A sum of squares for a Heisenberg magnet on a graph of six sites and seven bonds

Site i has spin sᵢ and spin vector Sᵢ (ħ = 1). Enclose the lowest eigenvalue E₀ of
  (a) H = S₁·S₂ + 3S₁·S₃ + S₂·S₃ + S₂·S₄ + 2S₃·S₅ + 3S₄·S₅ + 2S₄·S₆, with all spins 1/2
  (b) H = 2S₁·S₂ + 2S₁·S₃ + S₂·S₃ + 2S₂·S₄ + S₃·S₅ + 2S₄·S₅ + 2S₄·S₆, with all spins 1/2

Bounds are rounded outwards (lower ones down, upper ones up). Percentages come from the rounded numbers as printed.

(a) The aim is to write the energy as a constant plus squares A†A, whose means cannot be negative. Write [i j] for 4Sᵢ·Sⱼ. For spins ½, [i j]² = 3 − 2[i j] and [i j][j k] + [j k][i j] = 2[i k]. Let K = 4H = [1 2] + 3[1 3] + [2 3] + [2 4] + 2[3 5] + 3[4 5] + 2[4 6], and take
  A₁ = 9 + 2[1 2] + 3[1 3] + [2 3] + [3 5]
    A₁² = 126 + 34[1 2] + 40[1 3] + 28[2 3] + 16[3 5] + 4[1 2][3 5] + 6[1 5] + 2[2 5]
  A₂ = 13 + [2 4] + 4[4 5] + 2[4 6]
    A₂² = 232 + 24[2 4] + 72[4 5] + 44[4 6] + 8[2 5] + 4[2 6] + 16[5 6]
  A₃ = 6 − [1 2] + 3[1 3] + 5[1 5] + 3[3 5]
    A₃² = 168 − 14[1 2] + 48[1 3] + 28[1 5] + 48[3 5] − 6[2 3] − 10[2 5] − 6[1 2][3 5]
Let W = 3A₁² + 3A₂² + 2A₃², and compare it with the energy term by term:
operator | coefficient in W | in 72K
[1 2] | 3·34 + 2·(−14) = 74 | 72
[1 3] | 3·40 + 2·48 = 216 | 216
[2 3] | 3·28 + 2·(−6) = 72 | 72
[2 4] | 3·24 = 72 | 72
[3 5] | 3·16 + 2·48 = 144 | 144
[4 5] | 3·72 = 216 | 216
[4 6] | 3·44 = 132 | 144
[1 2][3 5] | 3·4 + 2·(−6) = 0 | 0
[1 5] | 3·6 + 2·28 = 74 | 0
[2 5] | 3·2 + 3·8 + 2·(−10) = 10 | 0
[2 6] | 3·4 = 12 | 0
[5 6] | 3·16 = 48 | 0
1 | 3·126 + 3·232 + 2·168 = 1410 | 0
So 72K = W − 1410 − 2[1 2] + 12[4 6] − 74[1 5] − 10[2 5] − 12[2 6] − 48[5 6]. As ⟨W⟩ ≥ 0 and each bracket is −3 or 1, 4E₀ ≥ (−1410 − 2 − 36 − 74 − 10 − 12 − 48)/72 = −199/9 ≥ −22.1112.

For an upper bound, take the state with
  S₅ + S₆ (spin 1) and S₄ coupled to spin 1/2 up, with scalar product −1 and ⟨S₄ᶻ⟩ = −1/6, ⟨S₅ᶻ⟩ = ⟨S₆ᶻ⟩ = 1/3
  the singlet S₁·S₃ = −3/4
  S₂ᶻ = 1/2
In a group of sites at its largest spin p, Sᵢ acts as sᵢ/p times the group's spin, and an inner bond gives sᵢsⱼ. The moments follow from a rule: if spins p and q are coupled to total spin S with Sᶻ = S, the first has the mean z component [S(S+1) + p(p+1) − q(q+1)]/(2S + 2). A bond between separate factors of the state gives ⟨Sᵢᶻ⟩⟨Sⱼᶻ⟩. This gives ⟨H⟩ = 3·(−3/4) + (1/2)·(−1/6) + 3·(−1/2) + 2·(−1/2) = −29/6 ≤ −4.8333.

Hence −5.5278 ≤ E₀ ≤ −4.8333, a gap of 14% of the trial energy's depth below the spectrum's mean (at 0). Numerically (uncertified) E₀ ≈ −5.1409, so the lower bound has 56% of the slack.

(b) Let K = 4H = 2[1 2] + 2[1 3] + [2 3] + 2[2 4] + [3 5] + 2[4 5] + 2[4 6], and take
  A₁ = 3 + [1 2] + [1 3] + [2 3]
    A₁² = 18 + 6[1 2] + 6[1 3] + 6[2 3]
  A₂ = 8 − 3[2 3] − [2 5] + 3[3 5] + [3 6]
    A₂² = 124 − 72[2 3] − 36[2 5] + 36[3 5] + 14[3 6] − 6[2 6] − 2[2 5][3 6] + 6[5 6]
  A₃ = 5 + [2 4] + [4 5] + [4 6]
    A₃² = 34 + 8[2 4] + 8[4 5] + 8[4 6] + 2[2 5] + 2[2 6] + 2[5 6]
  A₄ = 8 + 3[3 5] − 2[5 6]
    A₄² = 103 + 30[3 5] − 40[5 6] − 12[3 6]
Let W = 24A₁² + A₂² + 18A₃² + A₄²:
operator | in W | in 72K
[1 2] | 24·6 = 144 | 144
[1 3] | 24·6 = 144 | 144
[2 3] | 24·6 − 72 = 72 | 72
[2 4] | 18·8 = 144 | 144
[3 5] | 36 + 30 = 66 | 72
[4 5] | 18·8 = 144 | 144
[4 6] | 18·8 = 144 | 144
[2 5] | −36 + 18·2 = 0 | 0
[3 6] | 14 − 12 = 2 | 0
[2 6] | −6 + 18·2 = 30 | 0
[2 5][3 6] | −2 | 0
[5 6] | 6 + 18·2 − 40 = 2 | 0
1 | 24·18 + 124 + 18·34 + 103 = 1271 | 0
So 72K = W − 1271 + 6[3 5] − 2[3 6] − 30[2 6] + 2[2 5][3 6] − 2[5 6]. Thus 4E₀ ≥ (−1271 − 18 − 2 − 30 − 6 − 2)/72 = −443/24 ≥ −18.4584.

For an upper bound, take 5a + 3b − 2c, where a = (1,2)(3,5)(4,6), b = (1,2)(3,6)(4,5), c = (1,6)(2,4)(3,5) are products of singlets (↑↓ − ↓↑)/√2. Between two of them, Sᵢ·Sⱼ is −3/4 or 3/4 times the overlap if their bonds link i to j in an odd or even number of steps, and otherwise 0. So
  ⟨a|H|a⟩ = (3/4)(−2 − 1 − 2) = −15/4
  ⟨a|b⟩ = 1/2, ⟨a|H|b⟩ = (3/8)(−2 − 1 − 2 − 2) = −21/8
  ⟨a|c⟩ = −1/2, ⟨a|H|c⟩ = (−3/8)(−2 − 2 − 1 − 2) = 21/8
  ⟨b|H|b⟩ = (3/4)(−2 − 2) = −3
  ⟨b|c⟩ = −1/4, ⟨b|H|c⟩ = (−3/16)(−2 + 2 − 1 − 2 − 1 − 2 − 2) = 3/2
  ⟨c|H|c⟩ = (3/4)(−2 − 1) = −9/4
and ⟨H⟩ = [25·(−15/4) + 30·(−21/8) − 20·(21/8) + 9·(−3) − 12·(3/2) + 4·(−9/4)]/[25 + 30·(1/2) − 20·(−1/2) + 9 − 12·(−1/4) + 4] = −93/22 ≤ −4.2272.

Hence −4.6146 ≤ E₀ ≤ −4.2272, a gap of 9.2% of the trial energy's depth below the spectrum's mean (at 0). Numerically E₀ ≈ −4.2410, so the lower bound has 96% of the slack.